A dodecomino in the magnetic field B = 1.2

· · · ■ ·
· · ■ ■ ·
■ ■ ■ ■ ·
■ ■ ■ ■ ■

These unit squares have the origin at the picture's lower left corner. Bound the lowest eigenvalue λ₁ of the continuum (−i∇ − A)², with curl A = B and hard walls.

Bounds, including that on |A|, are rounded outwards (lower ones down, upper ones up). Percentages come from the printed bounds.

The flux is 1.2×12/2π = 2.29 quanta. Take A = B(−0.5y + 0.7, 0.5x − 1.3).

hull corner | A/B | squared
(0, 0) | (0.7, −1.3) | 2.18
(5, 0) | (0.7, 1.2) | 1.93
(5, 1) | (0.2, 1.2) | 1.48
(4, 4) | (−1.3, 0.7) | 2.18
(3, 4) | (−1.3, 0.2) | 1.73
(0, 2) | (−0.3, −1.3) | 1.78

So |A| ≤ 1.48B, and by the triangle inequality no √λₙ moves faster than 1.48 per unit of B. If the bound so carried for level n exceeds Ritz value n − 1, Lehmann–Goerisch restores tight lower bounds below n. Each step thus spends at least one level. At B = 0, where Lehmann–Goerisch starts the chain from Liu's bound on a higher level, 2.4918 ≤ λ₁ ≤ 2.4921. Each row carries one bound to the next field, checks it against the Ritz value below it, and encloses λ₁ there.

at the old B | new B | carried bound | Ritz | λ₁
λ₁₈ ≥ 24.84 | 0.06 | (√24.84 − 0.0888)² ≥ 23.96 | λ₁₇ ≤ 23.71 | 2.492 to 2.493
λ₁₆ ≥ 23.39 | 0.1 | (√23.39 − 0.0592)² ≥ 22.82 | λ₁₅ ≤ 22.57 | 2.493 to 2.494
λ₁₅ ≥ 22.39 | 0.27 | (√22.39 − 0.2516)² ≥ 20.07 | λ₁₄ ≤ 19.92 | 2.501 to 2.502
λ₁₄ ≥ 19.88 | 0.3 | (√19.88 − 0.0444)² ≥ 19.48 | λ₁₃ ≤ 19.38 | 2.503 to 2.504
λ₁₃ ≥ 19.24 | 0.39 | (√19.24 − 0.1332)² ≥ 18.08 | λ₁₂ ≤ 17.91 | 2.511 to 2.512
λ₁₂ ≥ 17.86 | 0.48 | (√17.86 − 0.1332)² ≥ 16.75 | λ₁₁ ≤ 16.59 | 2.520 to 2.522
λ₁₁ ≥ 16.56 | 0.61 | (√16.56 − 0.1924)² ≥ 15.03 | λ₁₀ ≤ 14.88 | 2.538 to 2.539
λ₁₀ ≥ 14.84 | 0.68 | (√14.84 − 0.1036)² ≥ 14.05 | λ₉ ≤ 13.97 | 2.550 to 2.551
λ₉ ≥ 13.92 | 0.82 | (√13.92 − 0.2072)² ≥ 12.41 | λ₈ ≤ 12.33 | 2.576 to 2.577
λ₈ ≥ 12.25 | 0.87 | (√12.25 − 0.074)² ≥ 11.73 | λ₇ ≤ 11.65 | 2.586 to 2.588
λ₇ ≥ 11.59 | 0.93 | (√11.59 − 0.0888)² ≥ 10.99 | λ₆ ≤ 10.86 | 2.600 to 2.601
λ₆ ≥ 10.79 | 1.03 | (√10.79 − 0.148)² ≥ 9.839 | λ₅ ≤ 9.673 | 2.624 to 2.626
λ₅ ≥ 9.625 | 1.2 | (√9.625 − 0.2516)² ≥ 8.127 | λ₄ ≤ 7.594 | 2.67191 to 2.67221

After 13 steps with 1426 quintic functions (3.5 s), 2.67191 ≤ λ₁ ≤ 2.67221, a width of 0.17% of the magnetic shift, which is about 2.67221 − 2.4918 = 0.18041. Also 4.188 ≤ λ₂ ≤ 4.189 and 5.914 ≤ λ₃ ≤ 5.916. The Landau bound λ₁ ≥ B reaches 45% of λ₁, and the diamagnetic bound, which is the field-free 2.4918, reaches 93%. Uncertified, the field-free state has the position covariance C ≈ [0.474, 0.095; 0.095, 0.262], so its shift B² det C/tr C ≈ 0.225 in the best linear gauge is 1.25 times the true one.